Three proposed lower bounds for Ir⁵⁸⁺

In atomic units and in the continuum, 19 electrons around a fixed charge 77 have H = Σ (pᵢ²/2 − 77/rᵢ) + Σ 1/rᵢⱼ, with 171 pairs. E is the lowest energy.
Test these claims.
(a) The shells hold 2, 8, 9. Drop the repulsion within each shell, and let the lower shells screen the nucleus: E ≥ −2·77²/2 − 8·75²/8 − 9·67²/18.
(b) The repulsion is at least the Hartree energy, and so at least its tangent at a cloud with potential 19(1/r − 18/(e^(18r) − 1)), whose self-energy is below 19²·18/7. The screened levels sum to at least −12723, so E ≥ −12723 − 19²·18/7.
(c) Bazley's projection gives a pair a repulsion of at least 176/5, from ⟨r₁₂⟩ = 5/176. With 171 pairs added to the bare shells, E ≥ −(5929/2)·(2 + 8/4 + 9/9) + 171·176/5.

Final and intermediate bounds are rounded outwards (lower ones down, upper ones up) unless marked otherwise, with their coefficients rounded in the safe direction. The gap comes from the printed bounds.

1. A trial state. For this bound, take the filling 1s² 2p⁶ 2s² 3d⁹, which needn't be the atom's own. Average over determinants and drop exchange. By Newton's theorem each pair repels by at most ⟨1/r⟩ of its later member, so each subshell sees a point charge Z* and can be hydrogenic. Within a nodeless one there is a further factor 1 − C(4n, 2n)/16ⁿ, at most 5/8 for 1s, 0.73 for 2p and 0.78 for 3d. Some combination of hydrogenic 1s and 2s is orthogonal to the 1s already chosen, and serves as 2s with energy at most −Z*²/8.
1s²: Z* = 77 − 5/16 = 76.6875, energy −2·76.6875²/2 ≤ −5880
2p⁶: Z* = 77 − 2 − 2.5·0.73 = 73.175, energy −6·73.175²/8 ≤ −4015
2s²: Z* = 77 − 8 − 0.5 = 68.5, energy −2·68.5²/8 ≤ −1173
3d⁹: Z* = 77 − 10 − 4·0.78 = 63.88, energy −9·63.88²/18 ≤ −2040
The sum gives E ≤ −13108.

2. A bound that holds. The bare shells give −(5929/2)·(2 + 8/4 + 9/9) ≥ −14823. Let v = δ/(e^(δr) − 1). Lowering the centrifugal 1/r² to v² + δv makes −77v solvable (Eckart), with levels −(77/n − nδ/2)²/2 for all ℓ < n. Once n²δ ≥ 154 a level counts as 0, which is higher. Their filled sum is at least
S = −(77 − δ/2)² − 4(77/2 − δ)² − (9/2)(77/3 − 3δ/2)² = −29645/2 + 1463δ/2 − 115δ²/8.
A cloud with potential Q(1/r − v) turns p²/2 − 77/r into Q/77 of the screened operator plus 1 − Q/77 of the bare one, and each is filled separately. The kernel (1 − e^(−μr))/r < 1/r is positive definite, and completing its square about a potential u(r)/r with u(0) = 0 gives Σ 1/rᵢⱼ ≥ Σ u(rᵢ)/rᵢ − ½∫(u′² + u″²/μ²)dr − 19μ/2. For u = Q(1 − rv) the integral term is Q²(δ + δ³/(5μ²))(15 − π²)/36, and (15 − π²)/36 < 1/7. The rows show the best Q from a scan of integers, and one other.
Q = 19, μ = 1.3δ: E ≥ (19/77)S − (58/77)·14823 − (361/7 + 361/(35·1.3²) + 19·1.3/2)δ ≥ −14823 + 110.4δ − 3.548δ², at least −13965 for δ = 16.
Q = 21, μ = 1.4δ: E ≥ (3/11)S − (8/11)·14823 − (441/7 + 441/(35·1.4²) + 19·1.4/2)δ ≥ −14823 + 116.7δ − 3.921δ², at least −13955 for δ = 15.

3. The claims.
(a) comes to about −13798, which the bounds here don't decide. The argument fails. A point charge at the nucleus can repel more than the electron that it stands for: 1/r₁₂ ≥ 1/r₂ fails whenever electron 1 is on the far side.
(b) comes to about −13651, which the bounds here don't decide. The argument fails. The Hartree energy counts 19²/2 pairs where there are 171, and knows nothing of exchange or correlation. Step 2 pays for that through μ.
(c) comes to −8804 (rounded down), and is false: the trial state lies at least 4304 below it. The projection only counts pairs with both electrons in 1s, and at most one of the 171 is there.

Result: −13955 ≤ E ≤ −13108. The gap is 6.5% of the trial state's total binding, 13108.